Three quarks of masses 2, 5 and 8 with a Coulomb strength of 0.6

In the 3D continuum (ħ = 1), with no exchange symmetry imposed, H = p₁²/4 + p₂²/10 + p₃²/16 + Σ (rᵢⱼ − 0.6/rᵢⱼ). Bound the lowest energy E at zero total momentum.

Final and intermediate bounds are rounded outwards (lower ones down, upper ones up), with their coefficients rounded in the safe direction. Gaps come from the printed numbers.

1. Sharing the kinetic energy. Each of these momenta is conjugate to its pair's separation, and is squared using p₁ + p₂ + p₃ = 0:
k₁₂ = 0.7p₁ − 0.3p₂, k₁₂² = 0.7p₁² + 0.3p₂² − 0.21p₃²
k₁₃ = 3p₁/4 − p₃/4, k₁₃² = 3p₁²/4 − 3p₂²/16 + p₃²/4
k₂₃ = 0.57p₂ − 0.43p₃, k₂₃² = −0.2451p₁² + 0.57p₂² + 0.43p₃²
The kinetic energy is at least 0.199k₁₂² + 0.19k₁₃² + 0.132k₂₃², term by term:
p₁²: 0.7·0.199 + (3/4)·0.19 − 0.2451·0.132 ≤ 1/4
p₂²: 0.3·0.199 − (3/16)·0.19 + 0.57·0.132 ≤ 0.1
p₃²: −0.21·0.199 + (1/4)·0.19 + 0.43·0.132 ≤ 1/16

2. The pairs. H is at least the sum of three pair Hamiltonians, each its ak² plus its potential. If φu > 0 and Q = r(h − ε)(φu)/φ ≥ 0, then h ≥ ε, by Barta's inequality. The polynomial u is the series solution of Q = 0, cut off and rounded down.
As 0.199 ≥ 1/5.03, pair 12 is at least h/5.03, with h = −∇² − 3.018/r + 5.03r.
ε = 1.31, φ = exp(−3.5r): Q = −ru″ − (2 − 7r)u′ + (3.982 − 13.56r + 5.03r²)u.
Then u = 1 + 1.99r + 1.38r² gives Q ≥ 0.002 + 0.01418r + 2.860r² − 8.704r³ + 6.941r⁴ ≥ 0, as 8.704² ≤ 4·2.860·6.941.
As 0.19 ≥ 1/5.27, pair 13 is at least h/5.27, with h = −∇² − 3.162/r + 5.27r.
ε = 1.13, φ = exp(−3.6r): Q = −ru″ − (2 − 7.2r)u′ + (4.038 − 14.09r + 5.27r²)u.
Then u = 1 + 2.01r + 1.41r² gives Q ≥ 0.018 + 0.03838r + 2.946r² − 9.275r³ + 7.430r⁴ ≥ 0, as 9.275² ≤ 4·2.946·7.430.
As 0.132 ≥ 1/7.58, pair 23 is at least h/7.58, with h = −∇² − 4.548/r + 7.58r.
ε = −1.16, φ = exp(−4.4r): Q = −ru″ − (2 − 8.8r)u′ + (4.252 − 18.2r + 7.58r²)u.
Then u = 1 + 2.12r + 1.57r² gives Q ≥ 0.012 + 0.05024r + 3.303r² − 12.51r³ + 11.90r⁴ ≥ 0, as 12.51² ≤ 4·3.303·11.90.
So E ≥ 1.31/5.03 + 1.13/5.27 − 1.16/7.58 ≥ 0.321.

3. A Gaussian. Take ψ = exp(−(2r₁₂² + 3r₁₃² + 6r₂₃²)/2), and read its coefficients as conductances, with Laplacian
L = [5, −2, −3; −2, 8, −6; −3, −6, 9].
With node 3 grounded, its inverse is [8, 2; 2, 5]/36.
The resistances Rᵢⱼ are 9 (12), 8 (13) and 5 (23), over 36. Each component of rᵢⱼ has the variance Rᵢⱼ/2, so ⟨r⟩ = 2√(R/π) and ⟨1/r⟩ = 2/√(πR), while ⟨pᵢ²⟩ = 3Lᵢᵢ/2. The kinetic energy is (3/4)(5/2 + 8/5 + 9/8) = 3.91875, Σ⟨1/r⟩ = 2√(36/π)·(1/√9 + 1/√8 + 1/√5) ≥ 7.6781, and Σ⟨r⟩ = 2(√9 + √8 + √5)/√(36π) ≤ 1.5167.

4. The upper bound. Stretching that state by t gives ⟨H⟩ ≤ 3.9188/t² + 1.5167t − 4.6068/t. At t = 1.17, E ≤ 0.700.

Result: 0.321 ≤ E ≤ 0.700. The gap is 13.3% of the trial state's kinetic energy, 3.91875/1.17² ≈ 2.86. Exact pair levels, which guided each ε, would give 0.421, and a basis of Gaussians gives 0.508 (both uncertified).

Second case. With no exchange symmetry imposed, H = p₁²/4 + p₂²/10 + p₃²/16 + Σ (rᵢⱼ − 1/rᵢⱼ).

1. Sharing the kinetic energy. As in the last case.

2. The pairs.
As 0.199 ≥ 1/5.03, pair 12 is at least h/5.03, with h = −∇² − 5.03/r + 5.03r.
ε = −3.71, φ = exp(−4.2r): Q = −ru″ − (2 − 8.4r)u′ + (3.37 − 13.93r + 5.03r²)u.
Then u = 1 + 1.685r + 0.9837r² gives Q ≥ 0.00025r + 1.3991r² − 5.2274r³ + 4.9480r⁴ ≥ 0, as 5.2274² ≤ 4·1.3991·4.9480.
As 0.19 ≥ 1/5.27, pair 13 is at least h/5.27, with h = −∇² − 5.27/r + 5.27r.
ε = −4.31, φ = exp(−4.3r): Q = −ru″ − (2 − 8.6r)u′ + (3.33 − 14.18r + 5.27r²)u.
Then u = 1 + 1.665r + 0.9472r² gives Q ≥ 0.00025r + 1.1063r² − 4.6568r³ + 4.9917r⁴ ≥ 0, as 4.6568² ≤ 4·1.1063·4.9917.
As 0.132 ≥ 1/7.58, pair 23 is at least h/7.58, with h = −∇² − 7.58/r + 7.58r.
ε = −11.78, φ = exp(−4.8r): Q = −ru″ − (2 − 9.6r)u′ + (2.02 − 11.26r + 7.58r²)u.
Then u = 1 + 1.01r gives Q ≥ 0.4762r − 3.793r² + 7.655r³ ≥ 0, as 3.793² ≤ 4·0.4762·7.655.
So E ≥ −3.71/5.03 − 4.31/5.27 − 11.78/7.58 ≥ −3.110.

3. A Gaussian. Take ψ = exp(−(3r₁₂² + 4r₁₃² + 9r₂₃²)/2), and read its coefficients as conductances, with Laplacian
L = [7, −3, −4; −3, 12, −9; −4, −9, 13].
With node 3 grounded, its inverse is [12, 3; 3, 7]/75.
The resistances Rᵢⱼ are 13 (12), 12 (13) and 7 (23), over 75. The kinetic energy is (3/4)(7/2 + 12/5 + 13/8) = 5.64375, Σ⟨1/r⟩ = 2√(75/π)·(1/√13 + 1/√12 + 1/√7) ≥ 9.2247, and Σ⟨r⟩ = 2(√13 + √12 + √7)/√(75π) ≤ 1.2659.

4. The upper bound. Stretching that state by t gives ⟨H⟩ ≤ 5.6438/t² + 1.2659t − 9.2247/t. At t = 1.06, E ≤ −2.337.

Result: −3.110 ≤ E ≤ −2.337. The gap is 15.4% of the trial state's kinetic energy, 5.64375/1.06² ≈ 5.02. Exact pair levels would give −3.045, and a basis of Gaussians gives −2.831 (both uncertified).